Bound states of a network with nine attractive vertices and one lead

The wires are AB, AD, FH, IJ of length 1; BC, DE, DF, DG, FI, HJ of length 2. A half-infinite lead starts at G. A continuous ψ has the energy ∫ψ′² + Σαψ(vertex)², with α = −2 at A, B, D, E, F, G, H, I and J; α = 0 at C. Count the levels λ = −κ² below the continuum, and bound them.

Bounds on λ and κ are rounded outwards (lower ones down, upper ones up), and for the supersolution κ coth κℓ is rounded down and κ/sinh κℓ up. Percentages and factors come from the printed bounds, and are rounded up.

For given vertex values, named after the vertices, the least energy is approached with ψ linear on the wires and nearly constant on the leads:

−B²/2 + C²/2 + D²/2 − 3E²/2 − 3G²/2 − H²/2 − I²/2 − J²/2 − 2AB − 2AD − BC − DE − DF − DG − 2FH − FI − HJ − 2IJ
= (1/2)(C − B)² − (B + A)² + (A − D)² − (3/2)(E + D/3)² − (3/2)(G + D/3)² − (1/6)(D + 3F)² + (3/2)(F − 2H/3 − I/3)² − (7/6)(H + 2I/7 + 3J/7)² − (4/7)(I + 3J/2)² + J².

With six negative squares, there are exactly six negative levels.

Cutting every wire at its midpoint lowers all levels, and forcing ψ = 0 at a vertex's neighbours raises the lowest. Either way, each attractive vertex is left at the centre of a star, whose κ solves one equation.

vertex | cut star | pinned star
A | κ[2 tanh(κ/2)] = 2, κ ≤ 1.544 | unbound: Σ1/ℓ = 2 ≥ 2
B, H, I, J | κ[tanh(κ/2) + tanh(κ)] = 2, κ ≤ 1.362 | κ[coth(κ) + coth(2κ)] = 2, κ ≥ 0.742
D | κ[tanh(κ/2) + 3 tanh(κ)] = 2, κ ≤ 0.826 | unbound: Σ1/ℓ = 5/2 ≥ 2
E | κ[tanh(κ)] = 2, κ ≤ 2.066 | κ[coth(2κ)] = 2, κ ≥ 1.99
F | κ[tanh(κ/2) + 2 tanh(κ)] = 2, κ ≤ 1.005 | unbound: Σ1/ℓ = 2 ≥ 2
G | κ[1 + tanh(κ)] = 2, κ ≤ 1.109 | κ[1 + coth(2κ)] = 2, κ ≥ 0.98

So −4.27 ≤ λ₁ ≤ −3.96.

For given vertex values, the least energy plus κ²∫ψ² is a quadratic form. Its matrix Q has the diagonal α + κ×(leads) + Σκ coth κℓ and the off-diagonals −κ/sinh κℓ. At κ = 2.01, (κ coth κℓ, κ/sinh κℓ) is (2.083, 0.549) for ℓ = 1; (2.011, 0.073) for ℓ = 2. Rounded down and applied to (1, 1, 1, 1, 20, 1, 1, 1, 1, 1), Q gives

A: 2.166×1 − 0.549×(1 + 1) = 1.068
B: 2.094×1 − 0.549×1 − 0.073×1 = 1.472
C: 2.011×1 − 0.073×1 = 1.938
D: 6.116×1 − 0.549×1 − 0.073×(20 + 1 + 1) = 3.961
E: 0.011×20 − 0.073×1 = 0.147
F: 4.105×1 − 0.073×(1 + 1) − 0.549×1 = 3.41
G: 2.021×1 − 0.073×1 = 1.948
H: 2.094×1 − 0.549×1 − 0.073×1 = 1.472
I: 2.094×1 − 0.073×1 − 0.549×1 = 1.472
J: 2.094×1 − 0.073×1 − 0.549×1 = 1.472

Such a positive vector with no negative row (a supersolution) makes Q positive semidefinite, so λ₁ ≥ −4.0401. In general Q has one negative pivot for each level below −κ². Take the pivots from A to J.

At κ = 2 they are 2.15, 1.93, 2.00, 5.93, 0.00044, 4.07, 2.00, 2.00, 2.07, 1.93, and at 1.999 the negative one is E's −0.00056, so −4.0000 ≤ λ₁ ≤ −3.9960.
At κ = 1.307 they are 1.03, 0.267, 1.18, 1.57, −0.703, 2.13, 0.605, 0.561, 0.809, 0.0030, and at 1.306 the negative ones are E's −0.70 and J's −0.0018, so −1.7083 ≤ λ₂ ≤ −1.7056.
At κ = 1.274 they are 0.981, 0.170, 1.05, 0.077, −1.23, 1.77, 0.211, 0.359, 0.719, −0.300, and at 1.273 the negative ones are D's −0.00094, G's −0.55 and J's −0.085, so −1.6231 ≤ λ₃ ≤ −1.6205.
At κ = 1.004 they are 0.631, −0.789, 1.14, 2.82, −0.986, 1.37, 0.018, −0.185, 0.465, 0.015, and at 1.003 the negative ones are B's −0.79, E's −0.99, H's −0.19 and J's −0.014, so −1.0081 ≤ λ₄ ≤ −1.0060.
At κ = 0.991 they are 0.616, −0.846, 1.12, 2.73, −0.999, 1.34, −0.0078, −0.167, 0.445, 0.048, and at 0.99 the negative ones are B's −0.85, E's −1.0, G's −0.0098, H's −0.18 and J's −0.021, so −0.9821 ≤ λ₅ ≤ −0.9801.
At κ = 0.283 they are 0.053, −18.8, 0.564, −0.109, 0.612, −4.74, −1.03, 0.783, −0.571, 0.00046, and at 0.282 the negative ones are B's −19, D's −0.11, F's −5.0, G's −1.0, I's −0.57 and J's −0.016, so −0.08009 ≤ λ₆ ≤ −0.07952.

Against those upper bounds, κ² of the deepest cut stars overstates the binding energies by at most 6.9%, 40%, 15%, 85%, 90% and a factor of 24, and the supersolution, with κ set just above the numerical ground state's, overstates the first by at most 1.2%.

With R the inverse of the zero-energy form's matrix, changing one α by −1/Rᵥᵥ makes that form singular, and a level passes through zero.

vertex | α | Rᵥᵥ | the count becomes
A | −2 | −1/2 | 5 for α ≥ 0
B | −2 | −3/2 | 5 for α ≥ −4/3
C | 0 | 1/2 | 7 for α < −2
D | −2 | −3/2 | 5 for α ≥ −4/3
E | −2 | −5/6 | 5 for α ≥ −4/5
F | −2 | 1/2 | 7 for α < −4
G | −2 | −5/6 | 5 for α ≥ −4/5
H | −2 | −1 | 5 for α ≥ −1
I | −2 | 1/2 | 7 for α < −4
J | −2 | 1 | 7 for α < −3